Ground-state conditions on ⟨X⟩ for the transverse-field Ising ferromagnet on the Shastry–Sutherland lattice with centred squares, J = (−1, −1, −1), h = 7

Spins 1/2 with Pauli matrices X, Y, Z sit on the infinite Shastry–Sutherland lattice with centred squares. Its 2D cell has six sites (A1 to A4, B1, B2), and A2(0,−1) is A2 shifted by (0,−1) cells. Each cell's 18 bonds form three symmetry classes:
class 1, J₁ = −1: A1–A2, A1–A2(0,−1), A1–A3, A1–A3(−1,0), A2–A4, A2–A4(−1,0), A3–A4, A3–A4(0,−1) (making a connected net)
class 2, J₂ = −1: A1–A4(−1,0), A2–A3(0,1) (making dimers)
class 3, J₃ = −1: A1–B1, A1–B2, A2–B1(0,1), A2–B2, A3–B1(1,0), A3–B2, A4–B1(1,1), A4–B2 (spokes, making a connected net)
H = Σ J ZᵢZⱼ − h Σ Xᵢ counts each bond once, with h = 7. Bound x(A), the mean of ⟨X⟩ over the A sites, from both sides, for every periodic state that has the least energy per site, e.

Bounds and ranges are rounded outwards (lower ends down, upper ends up). Widths and percentages come from the printed numbers.

Let z₁, z₂, z₃ be the means of ⟨ZZ⟩ over each class and x(A), x(B) those of ⟨X⟩ over each letter's sites. Then e = −(4/3)z₁ − (1/3)z₂ − (4/3)z₃ − (14/3)x(A) − (7/3)x(B). A ground state is stationary, ⟨[H, O]⟩ = 0 for any local O. It is also stable, ⟨P†[H, P]⟩ ≥ 0, as no local operator P can lower its energy (Bratteli–Kishimoto–Robinson). Both conditions are linear in the state, so they survive averaging over symmetries.

Call A1 site 0 and its neighbours A2, A3, A2(0,−1), A3(−1,0), A4(−1,0), B1, B2 sites 1 to 7. Then
  [H, Z₀]/2i = 7Y₀
  [H, Y₀]/2i = −7Z₀ + X₀Z₁ + X₀Z₂ + X₀Z₃ + X₀Z₄ + X₀Z₅ + X₀Z₆ + X₀Z₇
For P = aZ₀ + ibY₀, stability reads a²(7x(A)) + 2ab(7) + b²(7x(A) + 4z₁ + z₂ + 2z₃) ≥ 0 for all real a and b. So x(A) > 0 and, since |⟨ZZ⟩| ≤ 1, the determinant gives 7x(A)² + 7x(A) ≥ 7. That alone proves x(A) ≥ 0.618.
Stationarity of Y₀Z₁, with equivalent strings merged, is
  x(A) + 7⟨Y₀Y₁⟩ − 7z₁ + ⟨X₀Z₁Z₂⟩ + ⟨X₀Z₁Z₃⟩ + ⟨X₀Z₁Z₄⟩ + ⟨X₀Z₁Z₅⟩ + ⟨X₀Z₁Z₆⟩ + ⟨X₀Z₁Z₇⟩ = 0.

Any state bounds e from above. These repeat a unit along the given cell vectors, perhaps with commuting or disjoint gates on top, so that interval arithmetic can evaluate them on the infinite lattice.
optimized unit | repeated by | e ≤
six unentangled spins | (1,0) (0,1) | −7 + 10⁻⁶
six spins with 18 commuting gates exp(−iθSᶻSᶻ), one a bond, in local axes | (1,0) (0,1) | −7.1218
one 16-site and one 8-site cluster | (2,0) (0,2) | −7.0784
one 16-site and one 8-site cluster joined by four 4-site and one 3-site gate | (2,0) (0,2) | −7.1126

The matrix ⟨P†Q⟩ over any list of operators is positive semidefinite in every state. A ground state averaged over symmetries keeps its energy, so entries can be equated under translations and 8 point operations, and many vanish or coincide by spin symmetries and time reversal. Optimizing over the remaining entries, or moments, is a semidefinite program, whose dual certificate is verified in interval arithmetic. Lists are centred on A1 and B1, with 1 included, and reach is the sum of an operator's sites' distances from the centre, in bonds. This positivity uses X, Y, Z to reach 2 (69+51); H's own bond strings to reach 3 (36+24); other Pauli strings on bonds to reach 2 (112+64). Stability uses X, Y, Z to reach 1 (24+15); bond strings to reach 1 (63+36). The equations come from those short products O of two listed operators whose commutator needs no new moment. Each row minimizes and maximizes x(A), and also e where no trial energy is assumed.
row | constraints | moments | equations | x(A) | width, of the possible 2 | e | seconds for x(A)
1 | positivity, and e at most the unentangled state's | 1280 | 0 | 0.851 to 1.000 | 7.5% | ≥ −7.1319 | 3
2 | positivity, and e at most the best trial state's | 1280 | 0 | 0.947 to 0.986 | 2.0% | ≥ −7.1319 | 3
3 | positivity and stationarity, with no trial state | 1280 | 28 | −0.990 to 0.985 | 99% | −7.1318 to 7.0953 | 2
4 | row 3, and stability for P on one site | 1280 | 28 | 0.916 to 0.976 | 3.0% | −7.1318 to −7.0042 | 2
5 | row 3, and stability for sums of one-site operators | 1280 | 28 | 0.957 to 0.975 | 0.90% | −7.1318 to −7.1097 | 3
6 | row 5, with bond strings in those sums | 1459 | 73 | 0.968 to 0.975 | 0.35% | −7.1318 to −7.1251 | 5
7 | row 6 without stationarity | 1459 | 0 | 0.962 to 0.976 | 0.70% | −7.1319 to −7.1242 | 4
8 | row 6, and e at most the best trial state's | 1459 | 73 | 0.968 to 0.975 | 0.35% | ≥ −7.1318 | 5
9 | row 8 with longer lists | 3356 | 343 | 0.970 to 0.974 | 0.20% | ≥ −7.1306 | 31

A row inherits any bound of a row whose constraints it includes, where that is tighter than its own solve gave. Row 9 takes H's own bond strings to reach 4 (53+36) for positivity and X, Y, Z to reach 2 (69+51) for stability. The trial energy alone (row 2) leaves a window of 0.039, stability and stationarity alone (row 6) leave 0.007, and together (row 8) they leave 0.007. With no wavefunction at all, the conditions prove e ≤ −7.1251, which beats every trial state here.

The rows' certificates aren't printed. Row 9 gives the best lower bound on e, and row 6 the best upper one. So −7.1306 ≤ e ≤ −7.1251, which is 0.1251 to 0.1306 below the unentangled state's −7. Quantum Monte Carlo on 864 sites at temperature 1/10 gives an uncertified −7.1307 ± 0.0028, which is 0.0001 below the lower bound, but within its error of it.
The result is 0.970 ≤ x(A) ≤ 0.974, from row 9. The unentangled state has 1.000, which is ruled out, and the best trial state has 0.978, which is ruled out. Row 8 also bounds other symmetry-averaged means:
mean | proved range
z₁ | 0.092 to 0.110
z₂ | 0.092 to 0.109
z₃ | 0.092 to 0.102
ZZ on A1–B1(0,1) (2 steps apart) | 0.020 to 0.035
ZZ on A1–A4 (2 steps apart) | 0.025 to 0.053
ZZ on A1–B1(1,1) (3 steps apart) | −0.005 to 0.027

At other fields, row 6 needs no trial state to give:
h | x(A) | e | width of e's range, relative to its lower end
1 | 0.144 to 0.708 | −3.0893 to −1.3628 | 56%
3 | 0.459 to 0.869 | −3.8044 to −3.2676 | 14%
5 | 0.821 to 0.946 | −5.2382 to −5.1761 | 1.2%
9 | 0.984 to 0.986 | −9.0960 to −9.0943 | 0.019%
11 | 0.990 to 0.992 | −11.0761 to −11.0753 | 0.0072%
15 | 0.995 to 0.996 | −15.0540 to −15.0536 | 0.0027%